Lower bounds from smaller clusters, for charges (−3, −3, +4, +3) of masses (3, 3, 1, 1)

Four point charges move in continuous three-dimensional space, with H = Σ pᵢ²/2mᵢ + Σᵢ<ⱼ qᵢqⱼ/rᵢⱼ and ħ = 1. Particles 1 to 4 have charges −3, −3, +4, +3 and masses 3, 3, 1, 1. E is the bottom of the spectrum, at zero total momentum, with identical particles symmetric in space. Labels such as 13 name groups of particles. Bound E by splitting H.

Bounds are rounded outwards (lower ones down, upper ones up). Gaps, and percentages of them, come from the printed numbers.

If H is split into pieces, E is at least the sum of their ground energies. An attraction −g/r with kinetic energy νk²/2, where the momentum k is conjugate to the separation, has the ground energy −g²/(2ν). An isolated pair has ν = 1/mᵢ + 1/mⱼ:
attracting pairs | g | ν | energy alone
13, 23 | 12 | 4/3 | −54
14, 24 | 9 | 4/3 | −30.38

Drop the repulsions (12, 34) and divide each particle's kinetic energy equally among its attractions. Rounded down, the pairs get ν₁₃ = ν₁₄ = ν₂₃ = ν₂₄ = 2/3, so E ≥ −½[2 × 144/(2/3) + 2 × 81/(2/3)] = −337.50. Better, particle 1 gives 0.79 to 13 and 0.21 to 14; 2 gives 0.79 to 23 and 0.21 to 24; 3 gives 0.5 to 13 and 0.5 to 23; 4 gives 0.5 to 14 and 0.5 to 24. Then ν₁₃ = ν₂₃ = 0.7633; ν₁₄ = ν₂₄ = 0.57, and E ≥ −½[2 × 144/0.7633 + 2 × 81/0.57] ≥ −330.76.

At zero total momentum p₁ can be eliminated, and any combination Σcₙpₙ with cⱼ − cᵢ = 1 (and c₁ = 0) is conjugate to the separation of i and j. A semidefinite program picks
k₁₃ = 0.47p₂ + p₃ + 0.3p₄, ν₁₃ = 0.992
k₁₄ = 0.36p₂ + 0.23p₃ + p₄, ν₁₄ = 0.855
k₂₃ = −0.47p₂ + 0.53p₃ − 0.17p₄, ν₂₃ = 0.992
k₂₄ = −0.36p₂ − 0.13p₃ + 0.64p₄, ν₂₄ = 0.855
To three decimals, Σνk² is 0.66p₂² + 1.33p₃² + 1.323p₄² + 0.66p₂·p₃ + 0.66p₂·p₄ + 0.667p₃·p₄, and twice the kinetic energy is 0.667p₂² + 1.333p₃² + 1.333p₄² + 0.667p₂·p₃ + 0.667p₂·p₄ + 0.667p₃·p₄. Unrounded, the latter minus the former is positive semidefinite. So E ≥ −½[2 × 144/0.992 + 2 × 81/0.855] ≥ −239.90.

A triple can also keep part of a repulsion. Each takes a positive part of the kinetic form, which fixes its three ν (rounded here, with their shares of the isolated values; the rest of each is spent in triples that lack that pair). Its energy is at least inf (hφ)/φ for its Hamiltonian h and any φ > 0 (Barta). Here log φ is a polynomial of 255 terms in compactified distances, and Bernstein expansions verify the infimum. With optimized shares:
134 (and likewise 234): potential −5.04/r₁₃ − 5.85/r₁₄ + 6/r₃₄, with ν₁₃ = 0.4953 (37%), ν₁₄ = 0.6482 (49%), ν₃₄ = 0.1881 (9.4%). Its pair 14 alone would have −26.40, and the triple is above −26.603.
123: potential −6.96/r₁₃ − 6.96/r₂₃ + 6.84/r₁₂, with ν₁₃ = 0.7888 (59%), ν₂₃ = 0.7888 (59%), ν₁₂ = 0.0466 (7.0%). Its pair 13 alone would have −30.71, and the triple is above −35.538.
124: potential −3.15/r₁₄ − 3.15/r₂₄ + 2.16/r₁₂, with ν₁₄ = 0.5451 (41%), ν₂₄ = 0.5451 (41%), ν₁₂ = 0.0111 (1.7%). Its pair 14 alone would have −9.102, and the triple is above −13.833.
So E ≥ −2 × 26.603 − 35.538 − 13.833 ≥ −102.58.

From above, 200 correlated Gaussians give E ≤ −89.67, in ball arithmetic. Relative to that energy:
pieces | E ≥ | gap | seconds
pairs, equal shares | −337.50 | 276% | –
pairs, tuned shares | −330.76 | 269% | –
pairs, mixed momenta | −239.90 | 168% | 0.03
triples | −102.58 | 14% | 51
Thus −102.58 ≤ E ≤ −89.67, from the row for triples. Triples close 91% of the gap that pairs leave.

The rest is uncertified. The triples' own trial energies add up to −102.03, so up to about 4.3% of their gap comes from bounding them, and the rest from the splitting. With the repulsions dropped, the best triples would give about −230. In the Gaussian state the repulsion is 39.2 (12) and 42.6 (34), or 54% of the pairs' gap of 150.23. Each triple's mean in that state exceeds its bound. The last column is the loss, relative to |E|, of the best splitting without that triple and its copies.
triple | mean | excess, over all copies | loss without it
134 (×2) | −22.657 | 7.892 | 57%
123 | −32.765 | 2.773 | 42%
124 | −11.595 | 2.238 | 4.5%

The relaxations' optimal ⟨1/r⟩, beside the Gaussian state's:
pairs | coupling | pairs' optimum | triples' optimum | Gaussians
12 | +9 | dropped | 3.9 | 4.35
13, 23 | −12 | 12.1 | 7.0 | 7.03
14, 24 | −9 | 10.5 | 5.7 | 5.13
34 | +12 | dropped | 2.7 | 3.55